A two-dimensional donor with Rashba coupling, in an in-plane Zeeman field

In effective atomic units, H = ½p² + 0.25(σ_xp_y − σ_yp_x) − ½σ_x − 1/r, with Pauli matrices σ. Enclose E, the lowest level with even parity under x → −x combined with σ_x, in the 2D continuum.

Bounds are rounded outwards (lower ones down, upper ones up), and each ε up to which W ≥ 0 is proved is rounded down. Gaps and percentages come from the printed numbers.

Without the attraction, H₀ has the lowest band ½p² − √((0.25p_y − 0.5)² + (0.25p_x)²). At its minimum the spin lies along the field, and the energy is E₀ = −0.25²/2 − 0.5 = −0.53125. Below, a label (m, spin) stands for its normalized projection on the mirror sector, so that m = 0 with ↑ has the spinor (|↑⟩ + |↓⟩)/√2.

Absorbing the coupling into a matrix gauge field costs at most (0.0625 + 0.0625)/2, so the diamagnetic inequality gives E ≥ −2 − 0.0625 − 0.5 = −2.5625. Giving 0.44p² to the attraction puts its lowest level in this sector, n = 1/2, at −2/0.88. Then the band of H₀ − 0.44p² starts at −0.25²/0.24 − 0.5 = −73/96. Together, E ≥ −3.034. From above, the trial function e^(−λr) with n, m, spin = 1/2, 0, ↑ has ⟨H⟩ = 0.5λ² − 2λ − 0.5, and λ = 2 gives E ≤ −2.5.

To prove E ≥ ε, show that H − ε has no negative eigenvalue. For a share t of the kinetic energy, write H − ε = [t(p² + λ²)/2 − 1/r] + W. The bracket is diagonal in the Sturmians, which are Coulomb functions with the common exponent λ and ⟨1/r⟩ = 1. Its entries are tλn − 1, with n = radial nodes + |m| + ½, so only the first few are negative. If W ≥ 0, then W ≥ WP(PWP)⁻¹PW for any projector P (Aronszajn), and with P on a few Sturmians that leaves a finite matrix. For one function φ, with w = ⟨s, Wφ⟩ on each Sturmian s, the determinant changes sign, so that one negative eigenvalue is lifted, if ⟨φ, Wφ⟩ + Σw²/(tλn − 1) < 0. Sturmians left out of a table have w = 0.

Take t = 0.89, λ = 2 and ε = −2.567. Then the band of H₀ − 0.445p² starts at −0.25²/0.22 − 0.5 = −69/88. That is at least ε + tλ²/2 = −0.787, so W ≥ 0. For the single Sturmian φ with n, m, spin = 1/2, 0, ↑,
  Wφ = [0.11/r + 0.567 + 0.25(σ_xp_y − σ_yp_x) − ½σ_x]φ.
The table has each operator's element between s and φ at λ = 1. By scaling, w is their sum with the weights 0.567/2 = 0.2835, 0.25 and −0.5/2 = −0.25, plus 0.11 for s = φ.
s (n, m, spin) | overlap | σ_xp_y − σ_yp_x | σ_x | w | tλn − 1 | w²/(tλn − 1)
1/2, 0, ↑ | 1/2 | 0 | 1/2 | 0.12675 | −0.11 | −0.14605
3/2, 0, ↑ | −1/2 | 0 | −1/2 | −0.016750 | 1.67 | 1.68e-4
3/2, 1, ↓ | 0 | √2/2 | 0 | 0.17678 | 1.67 | 0.018713
The last column and ⟨φ, Wφ⟩ = 0.12675 add up to −4.2e-4 < 0. That lifts the bracket's only negative entry, so E ≥ −2.567.

A mixture φ = Σ c·s does better, at t = 0.63, λ = 2.5 and ε = −2.56. Then the band of H₀ − 0.315p² starts at −0.25²/0.74 − 0.5 = −173/296. That covers ε + tλ²/2 = −0.59125. With ⟨X⟩ for ⟨s, Xφ⟩ at λ = 2.5,
  w = ⟨s, Wφ⟩ = 0.925·n·c − 0.565⟨1⟩ + 0.25⟨σ_xp_y − σ_yp_x⟩ − 0.5⟨σ_x⟩.
s (n, m, spin) | c | ⟨1⟩ | ⟨σ_xp_y − σ_yp_x⟩ | ⟨σ_x⟩ | w | tλn − 1 | w²/(tλn − 1)
1/2, 0, ↑ | 15 | 3.200 | −0.7071 | 3.200 | 3.353 | −0.2125 | −52.91
3/2, 0, ↑ | −1 | −3.600 | 0 | −3.600 | 2.447 | 1.3625 | 4.395
3/2, 1, ↑ | 0 | 0 | 0 | −0.6000 | 0.3000 | 1.3625 | 0.066
3/2, 1, ↓ | −1 | −0.6000 | 10.61 | 0 | 1.604 | 1.3625 | 1.888
5/2, 0, ↑ | 0 | 0.4000 | 0.7071 | 0.4000 | −0.2492 | 2.9375 | 0.021
5/2, 1, ↑ | 0 | 0 | 0 | 0.3464 | −0.1732 | 2.9375 | 0.010
5/2, 1, ↓ | 0 | 0.3464 | −1.225 | 0 | −0.5020 | 2.9375 | 0.086
Here Σ cw = 46.24 and the last column sums to −46.44. Their total is negative, so E ≥ −2.56.

Now P takes all Sturmians with n ≤ N. The upper bound is Rayleigh–Ritz's in the same shells, with its own λ, and both are checked in interval arithmetic.
N | functions | λ | t | lower | upper | gap/binding | seconds, given λ
1/2 | 1 | 2 | 0.89 | −2.566 | −2.500 | 0.033 | 0.009
3/2 | 4 | 2.2 | 0.787 | −2.554012 | −2.55362 | 1.9e-4 | 0.01
5/2 | 9 | 2.2 | 0.787 | −2.55395716 | −2.5539533 | 1.9e-6 | 0.01
9/2 | 25 | 2.2 | 0.78 | −2.55395664534 | −2.55395664517 | 8.4e-11 | 0.01
The binding energy obeys 2.02270664517 ≤ E₀ − E ≤ 2.02270664534, and relative gaps use its lower end. The earlier lower bounds fall short of the best upper one by 0.42% (diamagnetic inequality), 24% (shared kinetic energy), 0.64% (one-function projection) and 0.30% (mixture).

Perturbation theory from −2 adds −0.5 at first order, and −0.0625 (|m| = 1) at second order. Its total, −2.56250, is below the best lower bound by 0.42% of the binding energy.

At N = 3/2 and λ = 2.2, a small t leaves more Sturmians with tλn < 1, and a large t makes W ≥ 0 fail sooner:
t | 1/(tλ) | W ≥ 0 is proved up to ε = | lower
0.08 | 5.68 | −0.728 | none found
0.2 | 2.27 | −1.024 | −2.569
0.4 | 1.14 | −1.521 | −2.55484
0.787 | 0.578 | −2.552 | −2.554012
0.89 | 0.511 | −2.938 | −2.939

The best Ritz function's moments (uncertified), with the first trial's in brackets, are ⟨1/r⟩ ≈ 4.01 (4.00), ⟨r⟩ ≈ 0.498 (0.500), ⟨σ_xp_y − σ_yp_x⟩ ≈ −0.429 (0) and ⟨σ_x⟩ ≈ 0.989 (1.00). The weights of abs(m) = 0 and 1 are 0.9832 and 0.0168.

Other levels, bounded the same way:
sector | level | lower | upper | level − E ≥ | ≤
odd mirror parity | 1 | −1.5814 | −1.5813 | 0.9725 | 0.9727

Varying the Zeeman field:
Zeeman field | E₀ | binding at least | at most
0 | −0.03125 | 2.0305 | 2.0306
0.25 | −9/32 | 2.0259 | 2.0260
0.5 | −0.53125 | 2.0227 | 2.0228
1 | −33/32 | 2.0182 | 2.0183
2 | −65/32 | 2.0133 | 2.0134